SU(3) electrons at fillings 1/5, 9/10 and 3/2 of the n = 1 Landau level, with Rytova–Keldysh screening

Electrons with three degenerate flavours on the infinite plane are confined to the n = 1 Landau level, with ν particles per flux quantum. Lengths are in magnetic lengths ℓ, and energies in e²/ℓ. The sheet is polarizable, with screening length 0.5. The pair potential is v(r) = ∫₀^∞ exp(−z) dz/√(r² + 0.25z²), with transform v̂(k) = 2π/(k(1 + 0.5k)). The level's form factor is F = 1 − (1/2)x, with x = k². We bound ε, the least interaction energy per particle less the uniform mean field, over all flavour states, in this projected model.

Bounds are rounded outwards: lower ones and their terms down, and upper ones (the trial states' energies) up. Gaps and percentages come from the printed numbers.

The guiding centres Rⱼ have a structure factor s = ⟨|Σⱼ exp(ik·Rⱼ)|²⟩/N ≥ 0, averaged over angles and without the mean density's peak. Write x = k² and [f] = ∫s f exp(−x/2) dx. A particle has on average aₘ = 2ν − 2(−1)ᵐ + [Lₘ] ≥ 0 partners of relative angular momentum m, with Laguerre's Lₘ(x). Swapping a pair's flavours gives −(−1)ᵐ, so the SU(3) generators' structure factor, also nonnegative, has moments [Lₘ]′ = 16/3 − (4/3)aₘ for even m and −16/3 + (2/3)aₘ for odd m. With U = (1 − (1/2)x)² v̂/(4π), ε = ε₀ + [U]/2, where ε₀ = −½∫U exp(−x/2) dx = −0.34021, rounded down. Since s ≥ 0, any W ≤ U has [W] ≤ [U], and any Y ≥ 0 has [Y] ≥ 0. A certificate is a W whose moment the constraints bound from below. Interval arithmetic proves each inequality for all x > 0.

ν = 1/5.
W = (3941/30000)L₀ + 0.0543L₁ + 0.0766L₂ + 0.0279L₃ + 0.0095L₄ + 0.0027L₅ = 9071/30000 − 0.3427x + 0.2443x²/2 − 0.0929x³/6 + 0.023x⁴/24 − 0.0027x⁵/120 ≤ U
Y = 0.0001L₀ ≥ 0

x | 0.5 | 1 | 1.5 | 2.5 | 4 | 5.7 | 9.5 | 13.8
U | 0.2939 | 0.0833 | 0.0158 | 0.0110 | 0.1250 | 0.3267 | 0.8977 | 1.640
W | 0.1597 | 0.0673 | 0.0156 | 0.0024 | 0.1173 | 0.3265 | 0.8604 | 1.639
Y | 0.0001 | 0.0001 | 0.0001 | 0.0001 | 0.0001 | 0.0001 | 0.0001 | 0.0001

So [W] − [Y]′ = 0.2646 − (9071/15000)ν + 0.1315a₀ + 0.0543a₁ + 0.0766a₂ + 0.0279a₃ + 0.0095a₄ + 0.0027a₅, and ε ≥ −0.34021 + 0.07182 = −0.26839.

ν = 9/10.
W = 0.02237L₀ + 0.02256L₂ + 0.00025L₅ = 0.04518 − 0.04637x + 0.02506x²/2 − 0.0025x³/6 + 0.00125x⁴/24 − 0.00025x⁵/120 ≤ U

x | 0.5 | 1 | 2 | 4 | 7 | 10 | 16.7
U | 0.2939 | 0.0833 | 0 | 0.1250 | 0.5085 | 0.9801 | 2.172
W | 0.0251 | 0.0110 | −7×10⁻⁶ | 0.0447 | 0.2817 | 0.7303 | 2.170

So [W] = 0.08936 − 0.09036ν + 0.02237a₀ + 0.02256a₂ + 0.00025a₅, and ε ≥ −0.34021 + 0.00401 = −0.33620.

ν = 3/2. No short certificate was found that gains much.

Upper bounds come from Hartree–Fock states with full flavours and one partly filled. Uniform occupation f of a flavour gives its particles fε₀.

State | ν = 1/5 | ν = 9/10 | ν = 3/2
uniform occupation | −0.0680 | −0.3061 | −0.2835
stripes | −0.2177 (period 5.5) | −0.3215 (period 7) | −0.3186 (period 5.1)
triangular Wigner crystal | −0.2488 | −0.3252 (of holes) | −0.3178
triangular crystal of 2-particle bubbles | −0.2053 | −0.3151 (of holes) | −0.3200
triangular crystal of 3-particle bubbles | – | – | −0.3186

Optimized lower bounds follow, first from the pair constraints up to a given m, and last with one group of them left out.

Constraints | ν = 1/5 | ν = 9/10 | ν = 3/2 | Time
s ≥ 0 alone | −0.3403 | −0.3403 | −0.3403 | –
m ≤ 1 | −0.3403 | −0.3403 | −0.3403 | 0.04 s
m ≤ 3 | −0.2776 | −0.3380 | −0.3403 | 0.06 s
m ≤ 5 | −0.2680 | −0.3362 | −0.3403 | 0.07 s
m ≤ 7 | −0.2665 | −0.3362 | −0.3403 | 0.1 s
m ≤ 11 | −0.2665 | −0.3362 | −0.3403 | 0.1 s
m ≤ 15 | −0.2664 | −0.3362 | −0.3403 | 0.2 s
m ≤ 19 | −0.2662 | −0.3362 | −0.3403 | 0.3 s
m ≤ 18 without aₘ ≥ 0 | −0.3403 | −0.3403 | −0.3403 | –
m ≤ 19 without the flavour channel | −0.2662 | −0.3362 | −0.3403 | –

With gaps relative to the best trial energy:
At ν = 1/5, −0.2662 ≤ ε ≤ −0.2488 (7.0%); at maximal polarization, the pair constraints of the one partly filled flavour give ε ≥ −0.2661.
At ν = 9/10, −0.3362 ≤ ε ≤ −0.3252 (3.4%); at maximal polarization, the pair constraints of the one partly filled flavour give ε ≥ −0.3259.
At ν = 3/2, −0.3403 ≤ ε ≤ −0.3200 (6.3%); at maximal polarization, the pair constraints of the one partly filled flavour give ε ≥ −0.3297.

The first amplitudes at the relaxations' optima are uncertified, and 0 means under 0.0005. They're left out for ν = 3/2.

m | 0 | 1 | 2 | 3 | 4 | 5 | 6 | 7
pseudopotential Vₘ | 0.516 | 0.390 | 0.378 | 0.299 | 0.256 | 0.228 | 0.207 | 0.191
ν = 1/5: aₘ with pair constraints | 0 | 0 | 0 | 0 | 0 | 0 | 0 | 0
in the best trial state | 0 | 0.01 | 0 | 0.17 | 0 | 0.71 | 0 | 1.38
ν = 9/10: aₘ with pair constraints | 0 | 3.54 | 0 | 2.24 | 3.18 | 0 | 1.21 | 5.82
in the best trial state | 0 | 3.56 | 0 | 3.56 | 0 | 3.56 | 0 | 3.56